The ground-state spin of V₁₇ as a ring of 17 with third-neighbour bonds

All 17 sites are V⁴⁺ (s = 1/2). H = Σ J Sᵢ·Sⱼ over 34 bonds (model values, cm⁻¹):
J = 120 on the path 1–2–…–17, 1–17
J = 60 on 1–4, 1–15, 2–5, 2–16, 3–6, 3–17, 4–7, 5–8, 6–9, 7–10, 8–11, 9–12, 10–13, 11–14, 12–15, 13–16, 14–17
Without diagonalizing, which total spin from 1/2 to 17/2 has the least energy E(S)? M is the total Sᶻ.

Bounds are rounded outwards (lower ones down, upper ones up) unless marked “about”. Differences and the percentage come from the printed bounds.

Lieb–Mattis fails on the loop 1–2–3–6–9–12–15–1, with its 7 antiferromagnetic bonds. A best collinear state turns 2, 4, 6, 8, 10, 12, 14, 16 down and frustrates 1–15, 1–17, 2–16, 3–17, for an energy −765 + 2×75 = −615 and |M| = 1/2. A matrix-product state certifies E(1/2) ≤ −1079.1. Any sector with a lower bound above that is out.

Split H − 225M into solvable pieces and their symmetry images, whose minima add up to a lower bound. S(A) sums the spins on the sites A, and a ⊗ b → c gives the sizes of two spins and of their sum. M′ is a piece's own M:
  30 S(1,3)·S(2,4,17) − 45M′ is least at 1 ⊗ 3/2 → 1/2: 30×(−2.5) − 45×(1/2) = −97.5 [17 images]
Bonds in several pieces get their full J: 4×30 = 120 on 1–2; 2×30 = 60 on 1–4 (and bonds equivalent by symmetry). The pieces' fields total 5×45 = 225 on every site. The sum is −17×97.5 = −1657.5, so at M = S, E(S) ≥ −1657.5 + 225S. That reaches −1079.1 at S ≈ 2.57, and excludes S ≥ 7/2.

A moment bound minimizes ⟨H⟩ requiring only ⟨O†O⟩ ≥ 0 for spin polynomials O of a given degree (at degree 3, scalars and vectors on connected sites), and that S² acts as S(S+1) in the moments used. Optimality adds two facts about a sector's lowest state: ⟨[H, Sᵢ·Sⱼ×Sₖ]⟩ = 0, and ⟨[O, [H, O]]⟩ ≥ 0 for O = Σ c Sᵢ·Sⱼ. Certified bounds on E(S) (costs are for S = 1/2), with a dash where one wasn't run:
S | multiplets | degree 1 (8 moments, <0.1 s) ≥ | degree 2 (260, 0.3 s) ≥ | + optimality (260, 0.5 s) ≥ | + degree 3 (1562, 5 s) ≥ | trial ≤
1/2 | 4862 | −2139.0 | −1106.3 | −1103.6 | −1087.9 | −1079.1
3/2 | 7072 | −2077.4 | −1039.9 | −1034.1 | −1020.5 | −988.6
5/2 | 6188 | −1974.8 | −915.5 | – | – | –
The spins not listed are already excluded.

Degree 1 removes none; degree 2 removes S = 3/2 and 5/2. E(1/2) is enclosed to 8.8 cm⁻¹ (0.82% of 1079.1). So the ground state has S = 1/2, as the collinear state suggests. The lowest level of another spin lies between −1020.5 + 1079.1 = 58.6 and −988.6 + 1087.9 = 99.3 cm⁻¹ higher. In H − hM, no higher spin crosses before h = 58.6 cm⁻¹, about 63 T at g = 2 (0.9337 cm⁻¹ per tesla).

Uncertified, symmetrized ⟨Sᵢ·Sⱼ⟩ at S = 1/2 in the last relaxation (trial state in brackets), for one bond of each symmetry class: −0.42 (−0.41) on 1–2, −0.23 (−0.23) on 1–4.